Free energy of a mixed-spin Heisenberg cluster of six sites

Quantum spins a, b, c of size 1 and d, e, f of size 3/2 have H = ΣJ S·S′ = −(a·b + a·c + b·c) + a·d + a·e + b·d + b·f + c·d + c·f. With ħ and Boltzmann's constant 1, bound F = −T ln Z at T = 3.

Bounds are rounded outwards (lower ones down, upper ones up), and the gaps between them come from the printed numbers.

There are 3³ × 4³ = 1728 states. With X = S(S + 1) = 2 and 15/4, the means mₙ of Hⁿ over them are m₁ = 0, m₂ = ΣJ²XX′/3 = (3×2² + 6×2×(15/4))/3 = 19 and, with five triangles, abc, abd, acd, bcd and bcf, m₃ = (2/3)ΣΠ(JX) − ΣJ³XX′/6 = (2/3)(−8 − 4×15) − 33/6 = −305/6. Exact integer traces give the next ones as 1106, −138895/18, 334367/3, −2292255/2.

Adding angular momenta, −b·(a + c) ≥ −2, −a·c ≥ −1, a·(d + e) ≥ −4, b·(d + f) ≥ −4 and c·(d + f) ≥ −4, so H ≥ −15. Likewise −(a·b + a·c + b·c) ≤ 3, d·(a + b + c) ≤ 9/2, a·e ≤ 3/2 and f·(b + c) ≤ 3, so H ≤ 12.

Z/1728 is the mean over the spectrum of φ(x) = exp(−(1/3)x), whose derivatives alternate in sign. A Gauss, Radau or Lobatto rule replaces the spectrum by a few weighted nodes with the same first K moments. It fixes none, one or both of those two ends as nodes, and the others are the roots of an orthogonal polynomial. By Hermite's remainder it overestimates Z if it has a node at −15, and otherwise underestimates it.
K = 2: Radau gives (19/244) φ(−15) + (225/244) φ(19/15) ≈ 11.56 + 0.60, so F ≥ −29.859.
   Radau gives (144/163) φ(−19/12) + (19/163) φ(12) ≈ 1.4976 + 0.0021, so F ≤ −23.579.
K = 3: Lobatto gives 0.045896 φ(−15) + 0.89388 φ(−37/966) + 0.060223 φ(12) ≈ 6.812 + 0.905 + 0.001, so F ≥ −28.495.
   Gauss, from the roots of 114x² + 305x − 2166, gives 0.35331 φ(−5.8973) + 0.6467 φ(3.222) ≈ 2.523 + 0.221, so F ≤ −25.392.
K = 4: Radau, from the roots of 113454x² − 25320x − 1739071, gives 0.017236 φ(−15) + 0.4724 φ(−3.805) + 0.5104 φ(4.028) ≈ 2.558 + 1.679 + 0.133, so F ≥ −26.789.
   Radau, from the roots of 21492x² + 110118x − 325037, gives 0.24660 φ(−7.2187) + 0.7330 φ(2.095) + 0.02036 φ(12) ≈ 2.735 + 0.365 + 0.0004, so F ≤ −25.758.
K = 5: Lobatto, from the roots of x² + 1.8883x − 15.248, gives 0.012245 φ(−15) + 0.3662 φ(−4.962) + 0.61147 φ(3.073) + 0.010110 φ(12) ≈ 1.817 + 1.914 + 0.220 + 0.0002, so F ≥ −26.487.
   Gauss, from the roots of x³ + 6.2258x² − 41.554x − 67.457, gives 0.09816 φ(−9.772) + 0.5518 φ(−1.397) + 0.3500 φ(4.943) ≈ 2.550 + 0.879 + 0.067, so F ≤ −26.119.
K = 6: Radau, from the roots of x³ + 2.215x² − 40.66x − 5.981, gives 0.006479 φ(−15) + 0.1699 φ(−7.518) + 0.5565 φ(−0.1460) + 0.2671 φ(5.449) ≈ 0.962 + 2.082 + 0.584 + 0.043, so F ≥ −26.266.
   Radau, from the roots of x³ + 8.8433x² − 28.143x − 107.04, gives 0.070534 φ(−10.549) + 0.4768 φ(−2.445) + 0.4487 φ(4.151) + 0.003969 φ(12) ≈ 2.374 + 1.077 + 0.112 + 7×10⁻⁵, so F ≤ −26.176.

Twenty traces took 1 s. Gaps are relative to −T ln 1728 − F, which is 3.86 at the last row's midpoint, and K = 11 is skipped.
K | F ≥ | F ≤ | gap
6 | −26.266 | −26.176 | 2.3%
7 | −26.240 | −26.216 | 0.62%
8 | −26.2253 | −26.2206 | 0.12%
9 | −26.22391 | −26.22295 | 0.025%
10 | −26.22332 | −26.22316 | 0.0041%
12 | −26.2232569 | −26.2232530 | 0.00010%
For the lower bound at K = 6, the bond-by-bond floor −18 gives −26.316, and the floor −14.49 from a certified diagonalization gives −26.258.

The susceptibility has χT = tr M²e^(−H/T)/Z, with M = ΣSᶻ. The same rules bound that trace, on the spectrum weighted by M², and it is divided by the opposite bound on Z. The mean of M² over all states is ΣX/3 = 23/4, that of M²H is (2/9)ΣJXX′ = 22/3, and higher powers of H give 3643/36, 7177/72, 231473/54, −583847/72. With K = 12:
T | F ≥ | F ≤ | χT ≥ | χT ≤
12 | −90.307 | −90.306 | 5.114 | 5.115
6 | −46.535 | −46.534 | 4.450 | 4.451
3 | −26.224 | −26.223 | 3.237 | 3.238
3/2 | −18.339 | −18.335 | 1.974 | 1.982
3/4 | −15.87 | −15.75 | 1.16 | 1.71